Relaxation rate of a birth–death process with mate-limited reproduction

A count n = 0, 1, 2, … rises by one at rate b(n) = 16(n + 1)/(n + 5) + 0.25n²/(n + 5) (saturable gain + mate-limited reproduction) and falls by one at rate d(n) = 2n (decay). Bound the generator's gap Δ, with no cut-off on n.

Bounds are rounded outwards (lower ones down, upper ones up), and the constant B in Hardy's inequality is rounded up. Percentages come from the printed bounds.

For any observable f, the differences f(n+1) − f(n) decay under a tridiagonal matrix whose row n is −d(n), a(n) = b(n) + d(n+1), −b(n+1). Constants drop out, so its lowest level is Δ. A positive trial vector with successive ratios v(n) gives Chen's Barta-type bound Δ ≥ inf κ(n), κ = a(n) − d(n)/v(n−1) − b(n+1)v(n).
With v = 1, κ = (7n² + 77n − 21)/[4(n + 5)(n + 6)], and runs −0.175, 0.375, 23/32, 91/96, 1.11, 1.225, …. Its least value is at n = 0, and gives no bound.

From π(n+1)/π(n) = b(n)/d(n+1), the equilibrium π runs 0.052, 0.083, 0.112, 0.131, 0.135, 0.126, 0.108, 0.085, 0.062, 0.042, 0.027, 0.017, 0.0096, 0.0053, 0.0028, …, with median 4. Hardy's inequality gives Δ ≥ 1/(4B), where B is the largest product of a tail's probability and the resistance Σ1/(πb) between it and the median. From the unrounded π, the largest on each side are 0.135 × 4.43 for n ≤ 1 and 0.253 × 2.41 for n ≥ 7. So Δ ≥ 1/(4 × 0.61) ≥ 0.409.

To force κ ≥ x, take p(n) = b(n+1)v(n) from the pivots p(n) = a(n) − x − b(n)d(n)/p(n−1). Long values of b, d and a are shown to five digits, but used unrounded:
n | b | d | a | p at x = 1.04, rounded down | at 1.06, up
0 | 3.2 | 0 | 5.2 | 4.16 | 4.14
1 | 5.375 | 2 | 9.375 | 5.75 | 5.719
2 | 7 | 4 | 13 | 7.09 | 7.045
3 | 8.28125 | 6 | 16.28125 | 8.233 | 8.169
4 | 28/3 | 8 | 58/3 | 9.224 | 9.134
5 | 10.225 | 10 | 22.225 | 10.09 | 9.971
6 | 11 | 12 | 25 | 10.87 | 10.71
7 | 11.6875 | 14 | 27.6875 | 11.59 | 11.35
8 | 160/13 | 16 | 394/13 | 12.27 | 11.9
9 | 12.875 | 18 | 32.875 | 12.94 | 12.35
10 | 13.4 | 20 | 35.4 | 13.64 | 12.64
11 | 13.891 | 22 | 37.891 | 14.44 | 12.66
12 | 244/17 | 24 | 686/17 | – | 12.09
13 | 355/24 | 26 | 1027/24 | – | 9.922
14 | 289/19 | 28 | 859/19 | – | 1.227
15 | 15.6125 | 30 | 47.6125 | – | −335.1
As p(11) ≥ b(12), continue with v = 1. Then κ(12 + j) − 1.04 ≥ (71j² + 2485j + 15951)/[100(j + 17)(j + 18)] ≥ 0, so Δ ≥ 1.04. The pivot −335.1 shows that a finite block has a level at or below 1.06, so Δ ≤ 1.06.

The same two tests, with x optimized:
pivots kept | tail v | Δ ≥ | Δ ≤ | width over the best upper bound | seconds
3 | 1 | 0.483 | 2.59 | 201% | 0.1
7 | 1 | 0.946 | 1.43 | 46% | 0.1
10 | 1 | 1.028 | 1.17 | 14% | 0.1
14 | 1 | 1.0484 | 1.067 | 1.8% | 0.09
17 | 1 | 1.04985 | 1.0523 | 0.23% | 0.1
21 | 1 | 1.05000 | 1.05011 | 0.010% | 0.1
24 | 1 | 1.05000 | 1.05002 | 0.0019% | 0.1

So 1.05000 ≤ Δ ≤ 1.05002, a width of 0.0019% of the upper bound. Hardy reaches 39% of that bound. The test function n has ⟨b⟩/Var n ≈ 9.41/8.52, about 1.05 times that bound (uncertified).